Anticommuting sets for the cluster model in a field on a triangular prism

Each site has a spin ½ with Pauli matrices X, Y, Z, and a string is a product of these. Enclose the lowest eigenvalue E₀ of
  (a) H = −X₁Z₂Z₃Z₄ − Z₁X₂Z₃Z₅ − 3Z₁Z₂X₃Z₆ − Z₁X₄Z₅Z₆ − Z₂Z₄X₅Z₆ − Z₃Z₄Z₅X₆ − 2X₁ − 3X₂ − 2X₃ − 3X₄ − 3X₅ − 3X₆
  (b) H = −X₁Z₂Z₃Z₄ − Z₁X₂Z₃Z₅ − Z₁Z₂X₃Z₆ − Z₁X₄Z₅Z₆ − Z₂Z₄X₅Z₆ − Z₃Z₄Z₅X₆ − X₁ − X₂ − X₃ − X₄ − X₅ − X₆

Bounds are rounded outwards (lower ones down, upper ones up). Percentages come from the rounded numbers as printed.

(a) Giving each term its own lowest eigenvalue, E₀ ≥ −24. These terms anticommute:
  X₁Z₂Z₃Z₄ with X₂, X₃, X₄
  Z₁X₂Z₃Z₅ with X₁, X₃, X₅
  Z₁Z₂X₃Z₆ with X₁, X₂, X₆
  Z₁X₄Z₅Z₆ with X₁, X₅, X₆
  Z₂Z₄X₅Z₆ with X₂, X₄, X₆
  Z₃Z₄Z₅X₆ with X₃, X₄, X₅
A sum Σ aP of mutually anticommuting strings squares to Σ a², so it is at least −√(Σ a²). Splitting the terms into such groups,
  −2X₁ − Z₁X₂Z₃Z₅ ≥ −√(4 + 1) = −√5
  −3X₂ − X₁Z₂Z₃Z₄ ≥ −√(9 + 1) = −√10
  −2X₃ − Z₃Z₄Z₅X₆ ≥ −√(4 + 1) = −√5
  −3X₄ − Z₂Z₄X₅Z₆ ≥ −√(9 + 1) = −√10
  −3X₅ − Z₁X₄Z₅Z₆ ≥ −√(9 + 1) = −√10
  −3X₆ − 3Z₁Z₂X₃Z₆ ≥ −√(9 + 9) = −3√2
and E₀ ≥ −3√2 − 2√5 − 3√10 ≥ −18.2017.

Putting a = ⟨P⟩ gives Σ⟨P⟩² ≤ 1 on any such set. These inequalities can be added with weights, even where the sets overlap. The weighted sets
  2 × {X₁Z₂Z₃Z₄, X₂}
  1 × {Z₁X₂Z₃Z₅, X₃}
  1 × {Z₁X₂Z₃Z₅, X₅}
  1 × {Z₃Z₄Z₅X₆, X₃}
  1 × {Z₃Z₄Z₅X₆, X₄}
  2 × {Z₁Z₂X₃Z₆, X₁}
  1 × {Z₁Z₂X₃Z₆, X₂}
  3 × {Z₁Z₂X₃Z₆, X₆}
  2 × {Z₂Z₄X₅Z₆, X₄}
  2 × {Z₁X₄Z₅Z₆, X₅}
add up to 2⟨X₁Z₂Z₃Z₄⟩² + 2⟨Z₁X₂Z₃Z₅⟩² + 6⟨Z₁Z₂X₃Z₆⟩² + 2⟨Z₁X₄Z₅Z₆⟩² + 2⟨Z₂Z₄X₅Z₆⟩² + 2⟨Z₃Z₄Z₅X₆⟩² + 2⟨X₁⟩² + 3⟨X₂⟩² + 2⟨X₃⟩² + 3⟨X₄⟩² + 3⟨X₅⟩² + 3⟨X₆⟩² ≤ 16. By Cauchy–Schwarz, with each squared coupling divided by its coefficient in that sum,
  ⟨H⟩² ≤ 16·(1/2 + 1/2 + 9/6 + 1/2 + 1/2 + 1/2 + 4/2 + 9/3 + 4/2 + 9/3 + 9/3 + 9/3) = 320,
so E₀ ≥ −8√5 ≥ −17.8886.

For an upper bound, start from the state with X₁ = X₂ = X₃ = X₄ = X₅ = X₆ = 1. With c = cos θ and s = sin θ, U = exp(iθG/2) has U†PU = cP + i·sPG if P anticommutes with G. Apply U for
  G = Z₁Y₂X₃Z₆, c₁ = 12/13, s₁ = 5/13
Only products of the fixed strings have nonzero means in the starting state, so ⟨X₁Z₂Z₃Z₄⟩ = ⟨Z₁X₂Z₃Z₅⟩ = ⟨Z₁X₄Z₅Z₆⟩ = ⟨Z₂Z₄X₅Z₆⟩ = ⟨Z₃Z₄Z₅X₆⟩ = 0, ⟨Z₁Z₂X₃Z₆⟩ = s₁ = 5/13, ⟨X₁⟩ = ⟨X₂⟩ = ⟨X₆⟩ = c₁ = 12/13, ⟨X₃⟩ = ⟨X₄⟩ = ⟨X₅⟩ = 1. This gives ⟨H⟩ = −3·(5/13) − 2·(12/13) − 3·(12/13) − 2 − 3 − 3 − 3·(12/13) = −215/13 ≤ −16.5384.

Hence −17.8886 ≤ E₀ ≤ −16.5384, a gap of 8.2% of the trial energy's depth below the spectrum's mean (at 0). Numerically (uncertified) E₀ ≈ −16.9235, so the lower bound has 71% of the slack. In the numerical ground state the sets have Σ⟨P⟩² ≈ 0.85, 0.96, 0.96, 0.95, 0.96, 0.96, 0.97, 0.97, 0.96, 0.95. Equality in the bound would need, among other things, ⟨Z₂Z₄X₅Z₆⟩ ≈ 0.45, ⟨X₁Z₂Z₃Z₄⟩ ≈ 0.45 and ⟨Z₃Z₄Z₅X₆⟩ ≈ 0.45, where that state has 0.16, 0.16 and 0.16.

(b) Term by term, E₀ ≥ −12. Grouping the terms,
  −X₁ − Z₁X₂Z₃Z₅ ≥ −√(1 + 1) = −√2
  −X₂ − X₁Z₂Z₃Z₄ ≥ −√(1 + 1) = −√2
  −X₃ − Z₃Z₄Z₅X₆ ≥ −√(1 + 1) = −√2
  −X₄ − Z₂Z₄X₅Z₆ ≥ −√(1 + 1) = −√2
  −X₅ − Z₁X₄Z₅Z₆ ≥ −√(1 + 1) = −√2
  −X₆ − Z₁Z₂X₃Z₆ ≥ −√(1 + 1) = −√2
and E₀ ≥ −6√2 ≥ −8.4853.

For an upper bound, start from the state with X₁Z₂Z₃Z₄ = Z₁X₂Z₃Z₅ = Z₃Z₄Z₅X₆ = Z₁Z₂X₃Z₆ = Z₂Z₄X₅Z₆ = Z₁X₄Z₅Z₆ = 1. Apply U in turn for
  G = Y₁X₄Z₅Z₆, c₁ = 24/25, s₁ = −7/25
  G = Z₂Z₄X₅Y₆, c₂ = 24/25, s₂ = −7/25
  G = Z₃Y₄Z₅X₆, c₃ = 12/13, s₃ = −5/13
  G = Z₁X₂Y₃Z₅, c₄ = 24/25, s₄ = −7/25
Then ⟨X₁Z₂Z₃Z₄⟩ = ⟨Z₃Z₄Z₅X₆⟩ = c₃c₄ = 288/325, ⟨Z₁X₂Z₃Z₅⟩ = c₁c₄ − s₁s₂s₃s₄ = 37097/40625, ⟨Z₁Z₂X₃Z₆⟩ = ⟨Z₁X₄Z₅Z₆⟩ = c₁c₂ = 576/625, ⟨Z₂Z₄X₅Z₆⟩ = c₂c₃ = 288/325, ⟨X₁⟩ = −s₁c₄ − c₁s₂s₃s₄ = 12096/40625, ⟨X₂⟩ = ⟨X₅⟩ = 0, ⟨X₃⟩ = −s₁s₂s₃c₄ − c₁s₄ = 12096/40625, ⟨X₄⟩ = −s₃ = 5/13, ⟨X₆⟩ = −s₂ = 7/25. This gives ⟨H⟩ = −288/325 − 37097/40625 − 576/625 − 576/625 − 288/325 − 288/325 − 12096/40625 − 12096/40625 − 5/13 − 7/25 ≤ −6.6749.

Hence −8.4853 ≤ E₀ ≤ −6.6749, a gap of 27% of the trial energy's depth below the spectrum's mean (at 0). Numerically E₀ ≈ −7.4833, so the lower bound has 55% of the slack.